Onsager's bound for 65 ions in an anisotropic harmonic trap

65 classical point ions move in three dimensions: 40 of kind A (charge q = 1) and 25 of kind B (charge q = 3). A pair at distance r has the energy qq′/r, and the trap gives each particle q(x² + 2y² + 4z²)/2. Enclose the lowest energy E₀.

Bounds are rounded outwards (lower ones down, upper ones up), and the balanced spring constants down. Gaps come from the printed bounds, and shares of the gap are rounded so that they add up.

Onsager's idea is to smear each charge over a ball of radius a. By Newton's theorem that can only lower the repulsions, and it adds the self-energy 3q²/(5a). The result is a charged fluid, whose energy is convex in its density, so it can't lie below the fluid's equilibrium.

The fluid. A uniform ellipsoid with charge Q = 115 cancels the trap if its semi-axes have the product 3Q/7 = 345/7 and its depolarizing factors are 1/7, 2/7 and 4/7. The semi-axes X, Y, Z = 6.41486, 3.79799, 2.02294 balance spring constants of 0.99999, 1.99999, 3.99996, just below the true ones, which keeps the bound valid. Its energy is 0.9Q² R_F(X², Y², Z²) = 11902.5 × 0.2503435 ≈ 2979.71, with Carlson's elliptic integral.

Smearing also raises a particle's trap energy by (7/10)qa². The two costs are least at a³ = (3/7)q, when the ball has the fluid's density, and then total 0.9q²/a. The table uses the unrounded a.
kind | a | cost each | cost in all
A | 0.7539 | 1.19372 | 47.75
B | 1.0874 | 7.4491 | 186.23
Subtracting 233.98 gives E₀ ≥ 2745.73.

The best of 300 numerical descents gives 2745.73 ≤ E₀ ≤ 2748.81. Smearing adds 22.28 to each of its second moments Σqx², which the table compares with the fluid's.
axis | fluid's edge | farthest particle | fluid's moment | crystal's | smeared crystal's
x | 6.41 | 5.46 | 946.5 | 925.1 | 947.4
y | 3.80 | 2.98 | 331.8 | 310.8 | 333.1
z | 2.02 | 1.51 | 94.12 | 71.45 | 93.73

Overlapping balls account for 14.5% of the gap (uncertified, from unrounded values): 51 AA pairs within 1.51, the closest at 1.18 (1.5%); 130 AB pairs within 1.84, the closest at 1.48 (7.3%) and 42 BB pairs within 2.17, the closest at 1.73 (5.7%). The rest is the smeared crystal's energy above the fluid's. Relative to the correlation energy, 230.9, by which the crystal undercuts the 2979.71 of the fluid, the gap is 1.3%. Other shapes, each at its best size, do no better:
smearing | lower bound | gap
hollow spheres | 2734.0 | 6.4%
Gaussian clouds | 2737.8 | 4.8%
balls of one radius, 0.996 | 2740.21 | 3.7%

By the virial theorem the trap holds a third of E₀, so in any ground state its energy is between 915.24 and 916.27.